Weighted clusters for the spin-1/2 Heisenberg model on a planar tiling (3⁸; 3².4; 3².4.3².4.3².4.3².4), J = (1, 0.2, 0.3)

Spins 1/2 sit on an infinite planar tiling with the polygons (3⁸; 3².4; 3².4.3².4.3².4.3².4) around its vertices. Its 2D cell has six sites (A, B, C1 to C4), and B(1,0) is B shifted by (1,0) cells. Each cell's 16 bonds form three symmetry classes:
class 1, J₁ = 1: A–B, A–B(1,0), A–B(0,−1), A–B(1,−1) (making a connected net)
class 2, J₂ = 0.2: A–C1, A–C1(1,0), A–C2, A–C2(1,0), A–C3, A–C3(0,−1), A–C4, A–C4(0,−1) (making a connected net)
class 3, J₃ = 0.3: B–C1(0,1), B–C2, B–C3, B–C4(−1,0) (making four-arm stars)
H = Σ J Sᵢ·Sⱼ counts each bond once, with ħ = 1. Bound the ground-state energy per site, e.

Bounds are rounded outwards (lower ones down, upper ones up), and a tiny safety margin can shift even round values. Unless stated otherwise, gaps and percentages come from the printed numbers.

Let c₁, c₂, c₃ be the means of ⟨S·S⟩ over each class. Then e = (2/3)c₁ + (4/15)c₂ + 0.2 c₃. Adding angular momenta shows 4c₁ ≥ −3/2 on a four-arm star (A, B, B(1,0), B(0,−1), B(1,−1)), 4c₁ + 8c₂ ≥ −7/2 on a twelve-arm star and c₁ + c₂ + c₃ ≥ −3/4 on a triangle (A, B, C3). Multiplying by 13/120, 1/120 and 0.2 and summing gives e ≥ −0.3417.

Any state bounds e from above. These repeat a unit along the given cell vectors, perhaps with commuting or disjoint gates on top, so that interval arithmetic can evaluate them on the infinite lattice.
optimized unit | repeated by | e ≤
six unentangled spins | (1,0) (0,1) | −0.1836
six spins with 16 commuting gates exp(−iθSᶻSᶻ), one a bond, in local axes | (1,0) (0,1) | −0.2305
one 16-site and two 1-site clusters | (1,1) (1,−2) | −0.2154
one 12-site cluster joined by one 4-site gate | (1,1) (1,−1) | −0.2346

For Anderson's cluster bound, spread one cell's total couplings, 4 for c₁, 1.6 for c₂ and 1.2 for c₃, over the matching terms in a cluster, to make an operator W. Averaged over its symmetry copies, ⟨W⟩ = 6e in the ground state, so e ≥ λ/6 for its lowest eigenvalue λ. The weights can be tuned, and other terms added with weights that cancel over equivalent places, since neither changes that average. These are six of 50 clusters tried with tuned weights, each the best trade-off of bound and simplicity in its size range, except V, picked as a weaker contrast:
I, C1 with its three neighbours and one further site: C1, B(0,−1), A, A(−1,0), B
II, C1 with its three neighbours and four further sites: C1, B(0,−1), A, A(−1,0), C2, B, A(0,−1), A(−1,−1)
III, a class-1 bond with nine of its 16 neighbours: A, B, B(1,−1), C2, C3, A(−1,0), A(0,1), C1, C4, B(1,0), B(0,−1)
IV, a class-1 bond with ten of its 16 neighbours: A, B, B(1,−1), C2, C3, A(−1,0), A(0,1), C1, C4, B(1,0), B(0,−1), A(−1,1)
V, A with its twelve neighbours: A, B, B(1,0), B(0,−1), B(1,−1), C1, C2, C3, C4, C1(1,0), C2(1,0), C3(0,−1), C4(0,−1)
VI, a class-1 bond with twelve of its 16 neighbours: A, B, B(1,−1), C2, C3, A(−1,0), A(0,1), C1, C4, B(1,0), B(0,−1), A(−1,1), C1(1,0), C4(0,−1)

The table has certified lower bounds on e, with the number of free weights in brackets. The gap is from a row's best bound to the best trial state's energy, relative to that energy's magnitude, 0.2346.
cluster | sites | bonds by class | equal weights | tuned weights | added pair terms | added four-site terms | gap | seconds
I | 5 | 4+2+1 | −0.3464 | −0.3452 (1) | none free | none free | 47% | <0.1
II | 8 | 6+4+2 | −0.3154 | −0.3001 (4) | −0.3001 (7) | −0.3001 (22) | 28% | 0.2
III | 11 | 8+8+4 | −0.2906 | −0.2705 (8) | −0.2688 (14) | −0.2666 (120) | 14% | 7
IV | 12 | 9+8+4 | −0.2944 | −0.2672 (9) | −0.2655 (20) | not run | 13% | 0.8
V | 13 | 4+8+8 | −0.2736 | none free | none free | none free | 17% | 0.2
VI | 14 | 9+10+6 | −0.3065 | −0.2631 (11) | −0.2622 (29) | not run | 12% | 6
On VI, tuned weights close 60% of the gap from −0.3065 and added pair terms 1.3%. The 12 sites of IV beat the 13 of V by 0.0081.

Number the sites of VI from 1 to 14. Each row's terms share its weight evenly.
for | terms | equal weight | mean in a ground state of that W | tuned weight
c₁ | 1–2 | 4/9 | −0.261 | 1.02
c₁ | 1–3 | 4/9 | −0.133 | 0.73
c₁ | 1–10, 1–11 | 8/9 | −0.344 | 1.41
c₁ | 2–6, 2–7 | 8/9 | −0.276 | 0.57
c₁ | 2–12 | 4/9 | −0.549 | 0.23
c₁ | 6–11, 7–10 | 8/9 | −0.550 | 0.04
c₂ | 1–4, 1–5 | 0.32 | −0.223 | 0.45
c₂ | 1–8, 1–9 | 0.32 | −0.248 | 0.54
c₂ | 1–13, 1–14 | 0.32 | −0.023 | 0.41
c₂ | 4–6, 5–7 | 0.32 | −0.222 | 0.17
c₂ | 6–8, 7–9 | 0.32 | −0.227 | 0.03
c₃ | 2–4, 2–5 | 0.4 | 0.088 | 0.6
c₃ | 3–13, 3–14 | 0.4 | −0.452 | 0.25
c₃ | 8–11, 9–10 | 0.4 | 0.171 | 0.35
Equal weights let c₁ be −0.550 on 6–11 but −0.133 on the equivalent 1–3. Tuning gives these two terms the weights 0.020 and 0.73, and both means become −0.351 in a mixture of the tuned W's lowest states. For total Sᶻ = 0, 1, 2, 3, 4, W's lowest levels are −1.5787, −1.5787, −1.5787, −1.5786, −1.5223, and no other sector goes below the least of them. With these rounded weights, interval Cholesky factorization proves W ≥ −1.5788, so e ≥ −0.2632. The table's −0.2631 comes from a separate certificate, with the weights tuned to seven decimals.

That optimum still tells apart operators that the lattice makes equivalent. Added terms equalize the sets (a), (b) and (c) in turn, each the best of up to four tried, using five of the 18 further free weights.
set | added terms | mean just before its turn | weight
(a) | S·S on 4–7, 5–6 | 0.007 | −0.039
(a) | S·S on 4–12, 5–12 | 0.085 | 0.039
(b) | S·S on 2–13, 2–14 | −0.004 | −0.019
(b) | S·S on 3–4, 3–5 | 0.015 | 0.011
(b) | S·S on 8–10, 9–11 | 0.083 | 0.008
(c) | S·S on 2–8, 2–9 | 0.036 | −0.04
(c) | S·S on 4–11, 5–10 | 0.053 | 0.037
(c) | S·S on 10–13, 11–14 | 0.063 | 0.003
The 14 earlier weights are now 1.016, 0.712, 1.393, 0.575, 0.246, 0.058, 0.508, 0.518, 0.365, 0.173, 0.036, 0.617, 0.226, 0.357. With this rounding, W ≥ −1.5758, so e ≥ −0.2627, a gain of 0.0005. With unrounded weights, the three steps bring 68%, 17% and 15% of the gain. The table's −0.2622 comes from a separate certificate, with all 29 free weights tuned to seven decimals.

The best lower bound is the table's entry for VI with added pair terms, whose certificate isn't printed. So −0.2622 ≤ e ≤ −0.2346, which is 0.0510 to 0.0786 below the unentangled state's −0.1836.
uncertified mean | optimum of cluster VI | best trial state | difference × coefficient in e
c₁ | −0.3512 | −0.3253 | 0.0173
c₂ | −0.0458 | −0.2017 | −0.0416
c₃ | −0.0790 | 0.1800 | 0.0518
The last column adds up to 0.0275, which differs from cluster VI's gap of 0.0276 owing to rounding.

Retuning cluster IV, without added terms, at other values of J₂ gives these bounds, beside its uncertified means:
J₂ | e ≥ | c₁ | c₂ | c₃
−0.4 | −0.4164 | −0.33 | 0.24 | −0.32
−0.2 | −0.3519 | −0.34 | 0.24 | −0.31
0 | −0.2889 | −0.35 | 0.23 | −0.29
0.4 | −0.3261 | −0.33 | −0.30 | 0.25
0.6 | −0.4092 | −0.30 | −0.32 | 0.25
1 | −0.5900 | −0.26 | −0.35 | 0.24
Used as a trial state at another J₂, the original ground state has energy e + ((4/3)c₂)(J₂ − 0.2), which can't be below that row's bound. Since e ≤ −0.2346, J₂ = 0.6 gives c₂ ≥ (−0.4092 + 0.2346)/(8/15) ≥ −0.328 and J₂ = 0 gives c₂ ≤ (−0.2889 + 0.2346)/(−4/15) ≤ 0.204.